Chiral XY chain with a biquadratic coupling in the potential 1.5(1 − cos x) + 0.2(1 − cos 3x)

An infinite classical chain has planar spins at angles xᵢ, and H = Σ [W(xᵢ₊₁ − xᵢ) + V(xᵢ)], with W(d) = 1 − cos(d − a) + 0.2(1 − cos 2d) and V(x) = 1.5(1 − cos x) + 0.2(1 − cos 3x). Bound the least energy per site, E₀, over all configurations and mean twists, for a = 40°, 55°, 80°, 115°, 130° and 155°.

Bounds are rounded outwards (lower ones down, upper ones up). Gaps come from the printed bounds.

Give the link from x to y the energy W(y − x) + (V(x) + V(y))/2 + u(y) − u(x). For any bounded u the last two terms telescope, so the cheapest link bounds E₀ from below. The symmetry (x, y) → (−y, −x) allows an odd u, so take u = Σ bₘ sin mx, with m = 1 to n. A linear program chooses the bₘ, and interval arithmetic on a refined grid, with a bound on the curvature between its points, proves each minimum. By periodicity only |y − x − a| ≤ π matters.

For a = 40°, the trial state, from a search of periodic ones, has every x = 0°. It gives E₀ ≤ 0.23396. With u = 0 a cheapest link runs from about −8° to 8°, and changes sin x by 0.28, which a chain cannot do on average. Percentages are relative to the upper bound.

n | bₘ | lower bound | gap
0 | – | 0.1485 | 37%
1 | 0.65 | 0.23394 | 0.0085%

For a = 55°, the trial state has every x = 0°. It gives E₀ ≤ 0.42643. With u = 0 a cheapest link runs from about −10° to 10°, and changes sin x by 0.35.

n | bₘ | lower bound | gap
0 | – | 0.276 | 35%
1 | 0.8 | 0.42634 | 0.021%

For a = 80°, the trial state has every x = 0°. It gives E₀ ≤ 0.82636, while states with mean steps of 51.4° and 60° lie 45% and 53% higher (such comparisons use unrounded energies, and omit rivals with periods over 7 sites, which can lie closer or slightly lower). With u = 0 a cheapest link runs from about −15° to 15°, and changes sin x by 0.52.

n | bₘ | lower bound | gap
0 | – | 0.566 | 32%
1 | 0.967 | 0.82626 | 0.012%

For a = 115°, the trial state has every x = 0°. It gives E₀ ≤ 1.42262, while states with mean steps of 51.4° and 60° lie 5.7% and 6.6% higher. With u = 0 a cheapest link runs from about −22° to 22°, and changes sin x by 0.75.

n | bₘ | lower bound | gap
0 | – | 1.095 | 23%
1 | 0.438 | 1.3342 | 6.2%
2 | 0.427, 0.237 | 1.42260 | 0.0014%

For a = 130°, the trial state has every x = 0°. It gives E₀ ≤ 1.64279, while states with mean steps of 51.4° and 60° lie 0.095% and 0.11% higher. With u = 0 a cheapest link runs from about −103° to 19°, and changes sin x by 1.3.

n | bₘ | lower bound | gap
0 | – | 1.339 | 18%
1 | 0.256 | 1.514 | 7.8%
2 | 0.238, 0.078 | 1.5731 | 4.2%
3 | 0.254, 0.046, 0.057 | 1.6102 | 2.0%
5 | not listed | 1.64274 | 0.0030%

For a = 155°, the trial state has 11 relaxed values of x (not listed) and repeats 1800° further on, a mean step of 163.6°. It gives E₀ ≤ 1.62383, while states with mean steps of 180° and 154.3° lie 0.63% and 0.70% higher. With u = 0 a cheapest link runs from about −116° to 26°, and changes sin x by 1.3.

n | bₘ | lower bound | gap
0 | – | 1.413 | 13%
1 | 0.117 | 1.5594 | 4.0%
2 | 0.1136, −0.0526 | 1.5646 | 3.6%
3 | 0.118, −0.061, 0.012 | 1.5786 | 2.8%
5 | not listed | 1.6068 | 1.0%
8 | not listed | 1.62195 | 0.12%

The lower bounds took 4 s.